Ground-state positivity for a Kitaev–Γ model on an open chain of three sites

Each site has a spin ½ with Pauli matrices X, Y, Z, and a string is a product of these. Without a trial state, bound ⟨O⟩ from below in every ground state, for
  (a) H = −3Z₁Z₂ − 3X₂X₃ + 2X₁Y₂ + 2Y₁X₂ + 2Y₂Z₃ + 2Z₂Y₃
    O = −Y₁X₂
  (b) H = −2Z₁Z₂ − 2X₂X₃ + X₁Y₂ + Y₁X₂ − Y₂Z₃ − Z₂Y₃
    O = X₂X₃

Lower bounds are rounded down. Percentages come from the rounded numbers as printed.

(a) No operator A can lower a ground state's energy E₀, so ⟨A†[H, A]⟩ = ⟨A†(H − E₀)A⟩ ≥ 0. Write Re for the Hermitian part. Squares have nonnegative means in any state. A commutator with H has mean 0 in any eigenstate. Take
  A₁ = 3Y₂ + 2iY₁Z₂ + 4iZ₁X₂ + 11X₁ + 4Z₃
    [H, A₁] = −26iZ₁X₂ − 28X₁ + 32Y₂ − 54iY₁Z₂ + 16Z₁Z₂Z₃ − 2iZ₂X₃ − 12Y₁Y₂X₃ + 12iX₂Y₃ − 8Y₁X₂Z₃ − 16Z₁Y₂Y₃
    Re(A₁†[H, A₁]) = −424 + 764Z₁Z₂ + 536X₁Y₂ − 332Y₁X₂ + 78X₂X₃ − 40Y₁X₃ − 20Z₂Y₃ − 48X₁Z₃ + 48Y₂Z₃
  A₂ = 10Z₂Y₃ + 3iY₁Y₂Y₃ − Y₂Z₃ − 4iX₁X₂Y₃
    [H, A₂] = −28Z₁Y₃ + 40iX₁X₂Y₃ − 6iZ₁X₂Z₃ − 40iY₁Y₂Y₃ − 4iY₁Z₂Z₃ − 28Z₂Y₃ − 24X₁Z₃ + 12Y₁X₃ + 12Y₁X₂ + 16X₁Y₂
    Re(A₂†[H, A₂]) = −560 − 554Z₁Z₂ − 572X₁Y₂ − 600Y₁X₂ + 136X₂X₃ + 104Y₁X₃ − 36Y₂Z₃ − 100Z₂Y₃ − 16X₁Z₃ − 96Z₁Y₃
  A₃ = 7Z₁ − 5Z₂ − 5Z₁X₂X₃
    A₃² = 99 − 70Z₁Z₂ − 70X₂X₃
  i[H, Y₁Z₂Z₃]/2 = −3X₁Z₃ + 2Y₂Z₃ − 2Y₁X₂ − 2Y₁X₃, whose mean is 0
  i[H, Y₁Y₂Y₃]/2 = −2Z₁Y₃ − 2Z₂Y₃ + 2Y₁X₃ + 2Y₁X₂, whose mean is 0
Let W = Re(A₁†[H, A₁]) + Re(A₂†[H, A₂]) + 3A₃² − 21(i[H, Y₁Z₂Z₃]/2) − 53(i[H, Y₁Y₂Y₃]/2), and compare it with O term by term:
operator | coefficient in W | in 996·O
Y₁X₂ | −332 − 600 − 21·(−2) − 53·2 = −996 | −996
Z₁Z₂ | 764 − 554 + 3·(−70) = 0 | 0
X₁Y₂ | 536 − 572 = −36 | 0
X₂X₃ | 78 + 136 + 3·(−70) = 4 | 0
Y₁X₃ | −40 + 104 − 21·(−2) − 53·2 = 0 | 0
Z₂Y₃ | −20 − 100 − 53·(−2) = −14 | 0
X₁Z₃ | −48 − 16 − 21·(−3) = −1 | 0
Y₂Z₃ | 48 − 36 − 21·2 = −30 | 0
Z₁Y₃ | −96 − 53·(−2) = 10 | 0
1 | −424 − 560 + 3·99 = −687 | 0
So 996·O = W + 687 + 36X₁Y₂ − 4X₂X₃ + 14Z₂Y₃ + X₁Z₃ + 30Y₂Z₃ − 10Z₁Y₃. As ⟨W⟩ ≥ 0 and no string's mean exceeds 1 in size, ⟨O⟩ ≥ (687 − 36 − 4 − 14 − 1 − 30 − 10)/996 = 148/249 ≥ 0.5943.

Numerically (uncertified) the least mean is 0.680, of which the bound proves 87%.

(b) Take
  A₁ = Z₂ − iX₁X₂ − 2iX₂Z₃ − 4Y₃
    [H, A₁] = −2Z₁ − 2iY₁Y₂ − 8Z₁Y₂Z₃ − 4iY₂X₃ + 8Y₃ + 14iX₂Z₃ + 2iX₁X₂ + 2Z₂ − 2X₁Z₂Z₃ − 2X₁Y₂Y₃
    Re(A₁†[H, A₁]) = −60 + 12Z₁Z₂ − 4Y₁X₂ + 8Z₁Y₃ + 68X₂X₃ − 6Z₂Y₃ + 4Y₂Z₃ + 4X₁Y₂ − 20X₁Z₃
  A₂ = Z₁Z₂Z₃ + Y₂ + iZ₂X₃
    [H, A₂] = −2Z₃ + 2iZ₁X₂ − 2iZ₁X₃ − 4iZ₂X₃ − 4Y₂ − 2X₁X₂X₃ + 2iY₁Z₂ + 2Y₁Y₂X₃ + 2iX₂Y₃
    Re(A₂†[H, A₂]) = −8 − 2Z₁Z₂ − 6Y₂Z₃ + 6Z₂Y₃ + 8X₂X₃ + 4Z₁Y₃ − 2X₁Y₂ − 4Y₁X₂ + 2X₁Z₃ + 4Y₁X₃
  A₃ = 4X₁Z₂X₃ + 4iY₁X₂ + 4iZ₁Z₂ + 3X₁X₂Y₃
    [H, A₃] = −16iY₁X₃ + 10iX₁Y₂ + 8Y₁Y₂Y₃ − 16Z₁Y₂X₃ − 4iX₁Z₃ + 8iX₂X₃ − 6iZ₂Y₃ − 6iZ₁Y₃ − 8Y₁Z₂Z₃ + 8Z₁X₂Z₃
    Re(A₃†[H, A₃]) = 80Z₁Z₂ + 52X₂X₃ + 86Y₁X₂ − 38Z₂Y₃ − 50X₁Y₂ + 56Y₁X₃ + 112X₁Z₃ + 64Y₂Z₃ − 56Z₁Y₃
  i[H, Z₁Y₂X₃]/2 = −2X₂X₃ + 2Z₁Z₂ + Y₁X₃ + Z₁Y₃, whose mean is 0
  i[H, X₁Z₂X₃]/2 = 2Y₁X₃ − 2X₁Y₂ − X₂X₃ − X₁Z₃, whose mean is 0
Let W = 9Re(A₁†[H, A₁]) + 16Re(A₂†[H, A₂]) + Re(A₃†[H, A₃]) − 78(i[H, Z₁Y₂X₃]/2) − 21(i[H, X₁Z₂X₃]/2):
operator | in W | in 969·O
X₂X₃ | 9·68 + 16·8 + 52 − 78·(−2) − 21·(−1) = 969 | 969
Z₁Z₂ | 9·12 + 16·(−2) + 80 − 78·2 = 0 | 0
Y₁X₂ | 9·(−4) + 16·(−4) + 86 = −14 | 0
Z₁Y₃ | 9·8 + 16·4 − 56 − 78 = 2 | 0
Z₂Y₃ | 9·(−6) + 16·6 − 38 = 4 | 0
Y₂Z₃ | 9·4 + 16·(−6) + 64 = 4 | 0
X₁Y₂ | 9·4 + 16·(−2) − 50 − 21·(−2) = −4 | 0
X₁Z₃ | 9·(−20) + 16·2 + 112 − 21·(−1) = −15 | 0
Y₁X₃ | 16·4 + 56 − 78 − 21·2 = 0 | 0
1 | 9·(−60) + 16·(−8) = −668 | 0
So 969·O = W + 668 + 14Y₁X₂ − 2Z₁Y₃ − 4Z₂Y₃ − 4Y₂Z₃ + 4X₁Y₂ + 15X₁Z₃. Thus ⟨O⟩ ≥ (668 − 14 − 2 − 4 − 4 − 4 − 15)/969 = 625/969 ≥ 0.6449.

Numerically the least mean is 0.688, of which the bound proves 94%.